The monomer–dimer gas on the stacked checkerboard lattice with two types of bond

The infinite stacked checkerboard lattice has sites A and B in each cell (r₁,r₂,r₃). With a bare letter meaning cell 0, the bonds of type 1 are the translates of A–A(0,0,1), A–B, A–B(1,0,0), A–B(0,−1,0), A–B(1,−1,0) and B–B(0,0,1); those of type 2 are the translates of A–A(1,0,0) and B–B(0,1,0). Dimers cover bonds, no two sharing a site, with activity z on type 1 and 2z on type 2, where z = 1. Bound the pressure p = lim (ln Z)/N per site.

Bounds are rounded outwards (lower ones down, upper ones up), and the gaps between them come from the printed numbers.

By Heilmann–Lieb the matching polynomial's roots are real, with squares x ≤ 4×9 = 36, as a path continues along bonds of total weight at most 9. So p is the mean of g(x) = ½ ln(1 + x), whose derivatives alternate in sign. By Godsil, ⟨xᵏ⟩ counts closed walks of length 2k on the tree of self-avoiding paths, each outward step weighted by its activity over z.

From any site, the paths of 1, 2, … steps weigh 10, 86, 718, 5926, 48734, and the closed walks of 2, 4, … steps 10, 10² + 6×9 + 2×2×8 = 186, 10³ + 2×10×86 + 6×9² + 2×2×8² + 718 = 4180, then 103162 and 2693460.
With four rings of 3 bonds per cell, of total weight 8, the mean first departs from that on the tree of all non-reversing paths at k = 3: 4204 − 6×8/2 = 4180.

For k = 0, 1, …, the moments mₖ = ⟨xᵏ⟩ begin 1, 10, 186, 4180, 103162, 2693460, 73023228, 2033949704. The means of (36 − x)xᵏ begin 26, 174, 2516, 47318, 1020372, 23941332.

A Gauss, Radau or Lobatto rule replaces the spectrum by a few weighted nodes with the same moments up to order K, fixing none, one or both ends of x's range as nodes. The others are the roots of a polynomial that is orthogonal under the weight which vanishes at those ends. The rule integrates a Hermite interpolant of g, whose remainder has one sign, so rules with a node at 0 give lower bounds and the others upper bounds.
K = 1: Lobatto gives (13/18) g(0) + (5/18) g(36), so p ≥ 0.501.
   Gauss gives g(10), so p ≤ 1.199.
K = 2: Radau gives (43/93) g(0) + (50/93) g(93/5), so p ≥ 0.799.
   Radau gives (338/381) g(87/13) + (43/381) g(36) ≈ 0.905 + 0.204, so p ≤ 1.109.
K = 3: Lobatto gives 0.3880 g(0) + 0.5586 g(1258/87) + 0.05339 g(36) ≈ 0 + 0.765 + 0.096, so p ≥ 0.861.
   Gauss, from the roots of 43x² − 1160x + 3602, gives 0.67604 g(3.5804) + 0.32396 g(23.396) ≈ 0.5144 + 0.5174, so p ≤ 1.032.
K = 4: Radau, from the roots of 1801x² − 63535x + 428933, gives 0.2997 g(0) + 0.48779 g(9.0969) + 0.21247 g(26.181) ≈ 0 + 0.5639 + 0.3508, so p ≥ 0.914.
   Radau, from the roots of 1255x² − 28303x + 67967, gives 0.60043 g(2.7325) + 0.3724 g(19.82) + 0.02719 g(36) ≈ 0.3954 + 0.5653 + 0.0491, so p ≤ 1.010.
K = 5: Lobatto, from the roots of 475769x² − 14623160x + 82065707, gives 0.2662 g(0) + 0.4584 g(7.388) + 0.2610 g(23.35) + 0.01443 g(36) ≈ 0 + 0.487 + 0.417 + 0.026, so p ≥ 0.930.
   Gauss, from the roots of 128569x³ − 5603610x² + 59431677x − 89463730, gives 0.4925 g(1.797) + 0.3596 g(13.87) + 0.14785 g(27.921) ≈ 0.2533 + 0.4853 + 0.2487, so p ≤ 0.988.

Gaps are relative to the last row's midpoint, p ≈ 0.962.
K | p ≥ | p ≤ | gap/p
6 | 0.945 | 0.981 | 3.7%
7 | 0.950 | 0.973 | 2.4%
8 | 0.955 | 0.970 | 1.6%
9 | 0.9576 | 0.9664 | 0.91%
These rules and 9 exact moments took 1 s. The Mayer series begins 5 − 93/2 + 2090/3 − 51581/4 ≈ −12240, with growing terms. At K = 8, knowing only x ≤ 72 gives p ≤ 0.972, and having no ceiling p ≤ 0.973, which multiply the gap by 1.1 and 1.2.

The covered share of the sites is ρ = ⟨zx/(1 + zx)⟩. Its derivatives in x alternate too, and the rules without the top node are Padé approximants. These are the first few.
ρ ≤ 10z/(1 + 10z) ≤ 0.9091
ρ ≥ 50z/(5 + 93z) ≥ 0.5102
ρ ≤ (430z + 3602z²)/(43 + 1160z + 3602z²) ≤ 0.8392
ρ ≥ (18010z + 300364z²)/(1801 + 63535z + 428933z²) ≥ 0.6441
ρ ≤ (1285690z + 32122266z² + 89463730z³)/(128569 + 5603610z + 59431677z² + 89463730z³) ≤ 0.7947
K = 9 gives 0.724 ≤ ρ ≤ 0.756. The Bethe approximation, which ignores rings, gives p ≈ 0.9639, and that is not excluded by the bounds.